The one-dimensional exponential model of H₅³⁺

Two electrons on a continuous line repel by w(r) = exp(−r/2), in atomic units. Fixed nuclei of charges 1, 1, 1, 1 and 1 at x = −4, −2, 0, 2.5 and 4 attract each with v(x) = −exp(−|x + 4|/2) − exp(−|x + 2|/2) − exp(−|x|/2) − exp(−|x − 2.5|/2) − exp(−|x − 4|/2). E is the lowest singlet, and E′ the second singlet. Nuclear repulsion is not included.

Bounds, including those on v, orbital energies and Onsager's cost, are rounded outwards (lower ones down, upper ones up). Gaps come from the printed numbers.

Cutting the line at ±10 with Neumann conditions can only lower E, and v ≥ −0.084 outside. With one or two electrons out there, their repulsion dropped and the rest bounded as below, the energy is at least −1.674 − 0.084 = −1.758 or −2 × 0.084 = −0.168. So a lower bound for |x| < 10 holds on the whole line, up to −1.758.

At the nuclei, v(−4) = −1 − exp(−1) − exp(−2) − exp(−3.25) − exp(−4) = −1.560, v(−2) = −exp(−1) − 1 − exp(−1) − exp(−2.25) − exp(−3) = −1.891, v(0) = −exp(−2) − exp(−1) − 1 − exp(−1.25) − exp(−2) = −1.925, v(2.5) = −exp(−3.25) − exp(−2.25) − exp(−1.25) − 1 − exp(−0.75) = −1.903 and v(4) = −exp(−4) − exp(−3) − exp(−2) − exp(−0.75) − 1 = −1.676. Inside the cuts, orbitals 1 to 4 have energies of at least −1.674, −1.513, −1.272, −0.980. Dropping w gives E ≥ −2 × 1.674 = −3.348.

Onsager: w is positive definite, so the two electrons with countercharges 0.2, 0.4, 0.5, 0.5 and 0.2 at −4, −2, 0, 2.5 and 4 have energy ≥ 0, self-terms included. In place of their repulsion, v becomes −0.8 exp(−|x + 4|/2) − 0.6 exp(−|x + 2|/2) − 0.5 exp(−|x|/2) − 0.5 exp(−|x − 2.5|/2) − 0.8 exp(−|x − 4|/2), at a cost of ½(2 + 0.2² + 0.4² + 0.5² + 0.5² + 0.2²)w(0) + 0.1w(1.5) + 0.28w(2) + 0.25w(2.5) + 0.2w(4) + 0.2w(4.5) + 0.08w(6) + 0.1w(6.5) + 0.04w(8) ≤ 1.649. The new levels inside the cuts give E ≥ −2 × 0.990 − 1.649 = −3.629, worse than dropping w.

A preliminary trial state gives E ≤ −3.04. Bazley's inequality w ≥ P[P(w + c)⁻¹P]⁻¹P − c holds for any projection P and shift c > 0. If P keeps the orbital products with energy under the cutoff −3.04 + c, all others stay at or above −3.04, and a finite matrix gives the bound. For the orbitals (1,1) alone, ⟨w⟩ ≈ 0.464 would become 1/2.779 − 0.05 ≈ 0.310 at c = 0.05. The cutoff −2.99 keeps (1,1), (1,2) and (2,2), where 1/(w + 0.05) ≈ [[2.779, −0.316, −1.473], [−0.316, 2.396, 0.549], [−1.473, 0.549, 4.586]]. From unrounded entries and orbital energies, H becomes [[−2.963, 0.026, 0.137], [0.026, −2.806, −0.043], [0.137, −0.043, −2.808]], which gives −3.051. The best trial state's main configurations in the first eight orbitals have these uncertified weights.
orbitals | energy | in that matrix's lowest state | in the best trial state
(1,1) | −2 × 1.674 = −3.348 | 0.7099 | 0.6313
(2,2) | −2 × 1.513 = −3.026 | 0.2578 | 0.2224
(1,3) | −1.674 − 1.272 = −2.946 | left out | 0.1167
(1,2) | −1.674 − 1.513 = −3.187 | 0.0323 | 0.0280
(2,3) | −1.513 − 1.272 = −2.785 | left out | 0.0009
(1,4) | −1.674 − 0.980 = −2.654 | left out | 0.0005
all others | – | under 0.0005 | 0.0002

Rayleigh–Ritz with walls at ±10 gives upper bounds, and gaps are relative to w's effect, 0.306.
c | cutoff | Neumann states | lower | upper | gap | time
0.05 | −2.99 | 3 | −3.051 | −2.973 | 25% | 20 ms
0.7 | −2.34 | 9 | −3.04219 | −3.04196 | 0.075% | 20 ms
1.5 | −1.54 | 22 | −3.04212 | −3.04200 | 0.039% | 20 ms
3 | −0.04 | 70 | −3.042078 | −3.042040 | 0.012% | 30 ms
10 | 6.96 | 305 | −3.0420620 | −3.0420573 | 0.0015% | 90 ms
So −3.0420620 ≤ E ≤ −3.0420573. The trial state has ⟨w⟩ ≈ 0.182 and largest natural occupations 1.523, 0.466, 0.011, under 0.001, with 0.151, 0.562, 0.444, 0.580 and 0.263 electrons nearest to x = −4, −2, 0, 2.5 and 4.

The same method encloses the other state.
state | bound without w (inside the cuts) | main orbitals and weight | lower | upper | minus E
second singlet | −3.187 | (1,2), 71% | −2.787531 | −2.787518 | [0.2545263, 0.2545440]

Moving the five nuclei gives:
spacings | nuclear repulsion | that plus E | E′ − E
1, 1, 1.5, 0.5 | 4.0187 | [−0.42254, −0.42252] | [0.49946, 0.49950]
1.5, 1.5, 2, 1 | 2.7764 | [−0.83860, −0.83858] | [0.33175, 0.33178]
2, 2, 2.5, 1.5 | 1.97757694 | [−1.0644851, −1.0644803] | [0.2545263, 0.2545440]
2.5, 2.5, 3, 2 | 1.4407 | [−1.18873, −1.18872] | [0.20782, 0.20785]
3.5, 3.5, 4, 3 | 0.8002 | [−1.26980, −1.26979] | [0.13874, 0.13877]
The total falls at each step outwards.